Barta's bound for the Heisenberg model on an 11-site fragment of the body-centred cubic lattice

For 11 spins 1/2, H = Σ Sᵢ·Sⱼ over 20 bonds: 1–2, 1–3, 1–4, 1–5, 2–6, 2–7, 2–8, 3–6, 3–8, 3–9, 4–7, 4–8, 5–8, 5–9, 6–10, 6–11, 7–10, 8–10, 8–11, 9–11. Bound the lowest energy E with total Sᶻ = 1/2, and the step from E to the lowest energy with Sᶻ = 3/2.

Bounds are rounded outwards (lower ones down, upper ones up) unless marked “about”. Errors and the step's range come from the printed bounds.

Rotating the sublattice {1,6,7,8,9} by π about z (Marshall) makes every exchange element −1/2, so E ≥ min Hψ/ψ for any ψ > 0 on the 462 configurations with 5 spins down. By Lieb–Mattis the ground state has spin (6 − 5)/2 = 1/2, so E is its energy. If a counts antiparallel bonds, ψ = 1 has Hψ/ψ = 5 − a. As a is at most 20 and averages 20×2×5×6/(11×10) = 120/11, −15 ≤ E ≤ −5.909.

Take ψ = tᵃ with t = 1.24. Exchanging an antiparallel bond's spins adds −½t^(the change in a) to the diagonal energy. The worst configuration at each a:
a | configurations | down spins of the worst | Hψ/ψ
20 | 1 | {1,6,7,8,9} | −5 − ½(4t⁻⁴ + 6t⁻⁵ + 4t⁻⁶ + 4t⁻⁷ + 2t⁻⁸) ≥ −8.043
17 | 4 | {2,3,4,5,10} | −3.5 − ½(t⁻² + 2t⁻³ + 4t⁻⁴ + 6t⁻⁵ + 4t⁻⁶) ≥ −6.770
16 | 6 | {1,5,6,7,8} | −3 − ½(t⁴ + t⁻² + 3t⁻³ + 5t⁻⁴ + 4t⁻⁵ + 2t⁻⁶) ≥ −7.309
15 | 8 | {1,3,6,7,8} | −2.5 − ½(t⁵ + 2t⁻¹ + 4t⁻³ + 4t⁻⁴ + 3t⁻⁵ + t⁻⁶) ≥ −7.317
14 | 18 | {3,5,6,7,8} | −2 − ½(t² + 2t + 1 + 3t⁻¹ + 3t⁻² + 3t⁻³ + t⁻⁴) ≥ −7.693
13 | 46 | {1,4,6,9,10} | −1.5 − ½(2t³ + 4 + 2t⁻¹ + 4t⁻² + t⁻³) ≥ −7.777
12 | 67 | {1,2,6,7,9} | −1 − ½(t⁸ + 2 + 4t⁻¹ + 4t⁻² + t⁻³) ≥ −7.971
11 | 106 | {3,4,5,8,10} | −0.5 − ½(t⁶ + t⁵ + t + 4 + 3t⁻¹ + t⁻²) ≥ −7.939
10 | 108 | {4,5,8,10,11} | −½(2t⁶ + 4t + 4) ≥ −8.116
9 | 62 | {1,2,3,6,7} | 0.5 − ½(t⁶ + t⁴ + 3t³ + 2t + 2) ≥ −7.600
8 | 26 | {4,5,7,8,10} | 1 − ½(t⁵ + t⁴ + 3t³ + 2t² + t) ≥ −6.666
7 | 10 | {1,2,4,5,7} | 1.5 − ½(t⁶ + 2t⁴ + t³ + 2t² + t) ≥ −5.793
So E ≥ −8.116. Raising t worsens the row a = 10, and lowering it a = 20. Numerically, those values of a hold 6.1% and 25% of the true state's weight.

For comparison, H is the sum of the stars of 3, 4 and 6 bonds around {1,6,7,8,9}, with the minima −(3 + 2)/4, −(4 + 2)/4 and −(6 + 2)/4, so E ≥ −2×1.25 − 2×1.5 − 2 = −7.5.

The eigenvector certifies −7.19510 ≤ E ≤ −7.19509. Barta's and Rayleigh's bounds, each optimized, with parameters counted after symmetry and errors relative to that upper end:
  tᵃ (1 parameter): −8.072 (12%) and −6.994 (2.8%)
  a factor per bond and site (10 parameters): −7.594 (5.5%) and −7.126 (0.96%)
  + pairs at distance 2 (19 parameters): −7.450 (3.5%) and −7.156 (0.54%)
  + all pairs (19 parameters): −7.450 (3.5%) and −7.156 (0.54%)
Rayleigh's best t is about 1.284, and at its unrounded value Barta's bound is about −9.0.

With 4 spins down, such functions give [−6.42, −6.142]. So by them alone the step lies between −6.42 + 7.156 = 0.736 and −6.142 + 7.45 = 1.308. That sector's eigenvector certifies [−6.15861, −6.15860], and the two eigenvectors narrow the difference to [1.03648, 1.0365].